Is there a complete gap above band 6 of a simple cubic lattice with space group Pm3̄n?

An atom in the infinite continuum has H = −∇² + V with

V = 3 (cos 2x cos y − cos 2x cos z + cyclic).

Lengths are in units of a/2π and energies of (2πħ/a)²/2m, for a cube of side a. Reciprocal vectors G = (h, j, l) have integer entries, and |G|² = h² + j² + l². Bound Δ = min E₇(k) − max E₆(k), over the whole Brillouin zone of the primitive cell. “+ cyclic” adds the two images, under x → y → z → x, of all the terms before it in its sum.

Bounds are rounded outwards (lower ones down, upper ones up), and squared distances are rounded up. Percentages and bounds on Δ come from the printed numbers, unless marked “before rounding” or “by slope”.

Term by term V ≥ −(3×6) = −18, and subdividing the cell proves V ≥ v = −12.1.

Symmetry and time reversal leave 1/48 of the zone, a tetrahedron with corners Γ = (0, 0, 0), X = (1/2, 0, 0), M = (1/2, 1/2, 0) and R = (1/2, 1/2, 1/2), where |k|² ≤ 3/4. Plane waves up to a cutoff give upper bounds. On the rest H(k) ≥ d(G) = (|G| − |k|max)² − 12.1. If every d exceeds 0.5, subtracting Σ V|G⟩⟨G|V/(d − 0.5) over them (Schur) gives a lower matrix, whose levels below 0.5 are lower bounds at every k. Where a coarse search puts the edges, the two matrices give:

G² up to | waves | least d | E₆ at R | E₇ at R
3 | 27 | (√4 − 0.866)² − 12.1 ≈ −10.8 | ≤ 0.76, no lower bound | ≤ 0.76, no lower bound
6 | 81 | (√8 − 0.866)² − 12.1 ≈ −8.2 | ≤ −1.93, no lower bound | ≤ 0.63, no lower bound
10 | 147 | (√11 − 0.866)² − 12.1 ≈ −6.1 | ≤ −2.74, no lower bound | ≤ 0.32, no lower bound
16 | 257 | (√17 − 0.866)² − 12.1 ≈ −1.5 | ≤ −3.30, no lower bound | ≤ 0.08, no lower bound
22 | 461 | (√24 − 0.866)² − 12.1 ≈ 4.2 | [−3.74, −3.56] | [−0.18, 0.02]

With 461 waves, the symmetry points and corners show that Δ ≤ 0.02 + 3.72 = 3.74:

k | levels for V = 0 | lower bands, roughly | E₆ | E₇
Γ | 0, 1 (×6) | −3.7, −3.6, −3.6, −3.6, −3.6 | [−3.72, −3.55] | [0.07, 0.27]
X | 1/4 (×2), 5/4 (×8) | −3.6, −3.6, −3.6, −3.6, −3.6 | [−3.73, −3.55] | [0.03, 0.26]
M | 1/2 (×4), 3/2 (×8) | −3.6, −3.6, −3.6, −3.6, −3.6 | [−3.74, −3.54] | [−0.05, 0.15]
R | 3/4 (×8) | −3.6, −3.6, −3.6, −3.6, −3.6 | [−3.74, −3.56] | [−0.18, 0.02]

In between, use that H(k) − |k|² is affine in k. Cut the domain into eight cells and freeze the six lowest states of each centre. Their top Ritz value is at least E₆ and convex in k, so the corners prove E₆ ≤ −3.48:

corners (worst 6 cells) | top Ritz value there
(1/4, 1/4, 1/4), (1/2, 1/4, 0), M, (1/2, 1/4, 1/4) | −3.50, −3.52, −3.48, −3.53
(1/4, 1/4, 1/4), (1/2, 1/4, 1/4), M, (1/2, 1/2, 1/4) | −3.50, −3.53, −3.48, −3.53
(1/4, 0, 0), X, (1/4, 1/4, 0), (1/4, 1/4, 1/4) | −3.53, −3.49, −3.53, −3.50
(1/4, 1/4, 0), (1/2, 1/4, 0), M, (1/4, 1/4, 1/4) | −3.53, −3.52, −3.49, −3.50
(1/4, 1/4, 0), X, (1/2, 1/4, 0), (1/4, 1/4, 1/4) | −3.53, −3.49, −3.52, −3.50
(1/4, 1/4, 1/4), X, (1/2, 1/4, 0), (1/2, 1/4, 1/4) | −3.50, −3.49, −3.52, −3.53

For E₇, cut the domain afresh, and in each cell add to the lower matrix a large multiple of the projector on the centre's six lowest states. That has rank six, so the least eigenvalue μ is still at most E₇. For any point c, μ − |k − c|² is concave in k, so its least value at the corners bounds the whole cell. With rounded entries this gives E₇ ≥ −0.19:

corners (worst 6 cells) | μ there | c | squared distance to c | least difference
(3/8, 3/8, 3/8), (1/2, 3/8, 3/8), (1/2, 1/2, 3/8), R | −0.13, −0.15, −0.16, −0.18 | R | 0.05, 0.04, 0.02, 0 | −0.19
(3/8, 3/8, 3/8), (1/2, 3/8, 3/8), (1/2, 1/2, 1/4), (1/2, 1/2, 3/8) | −0.13, −0.15, −0.13, −0.16 | (0.5, 0.48, 0.38) | 0.03, 0.02, 0.02, 0.01 | −0.17
(3/8, 3/8, 3/8), (1/2, 1/4, 1/4), (1/2, 1/2, 1/4), (1/2, 3/8, 3/8) | −0.13, −0.08, −0.13, −0.15 | (0.5, 0.4, 0.35) | 0.02, 0.04, 0.02, 0.01 | −0.16
(1/4, 1/4, 0), X, M, (1/4, 1/4, 1/4) | 0.00, −0.03, −0.10, −0.07 | (0.43, 0.32, 0.07) | 0.05, 0.12, 0.05, 0.07 | −0.15
(1/4, 1/4, 1/4), (1/2, 1/4, 1/4), (1/2, 1/2, 1/4), (3/8, 3/8, 3/8) | −0.05, −0.08, −0.14, −0.13 | (0.45, 0.45, 0.3) | 0.09, 0.05, 0.01, 0.02 | −0.15
(1/4, 1/4, 1/4), (1/2, 1/4, 1/4), M, (1/2, 1/2, 1/4) | −0.07, −0.09, −0.06, −0.13 | (0.44, 0.44, 0.25) | 0.08, 0.04, 0.07, 0.01 | −0.15

Conversely, E₆ ≥ −3.72 at Γ and E₇ ≤ 0.02 at R, so Δ ≤ 3.74. The slack is the distance to that, as a share of its size. Now bisect the worst cell repeatedly, each half keeping its parent's bound if that is better. Here the corner values and distances aren't rounded. For comparison, the last column uses only that √(E + 12.1) has slope at most 1 in k, with at least as many cells.

cells | max E₆ ≤ | min E₇ ≥ | Δ ≥ | slack | time | Δ ≥, by slope
1 + 1 | −3.32 | −0.37 | 2.95 | 21% | 0.2 s | −2.46
8 + 8 | −3.48 | −0.18 | 3.30 | 12% | 1.8 s | 0.44

So 3.30 ≤ Δ ≤ 3.74, and the gap is complete. Before rounding, the cutoff's uncertainty in the two levels behind the upper bound makes up 82% of this interval. The cells that could still hold the edges are too spread out to locate them.

The same proof at other depths gives:

V scaled by | max E₆ | min E₇ | Δ
0.25 | [0.85, 0.86] | [0.72, 0.73] | [−0.14, −0.12]
0.5 | [−0.39, −0.29] | [0.61, 0.64] | [0.90, 1.03]
0.75 | [−1.88, −1.82] | [0.40, 0.43] | [2.22, 2.31]
1 | [−3.72, −3.48] | [−0.18, 0.02] | [3.30, 3.74]

The gap opens between 0.25 and 0.5 times this depth.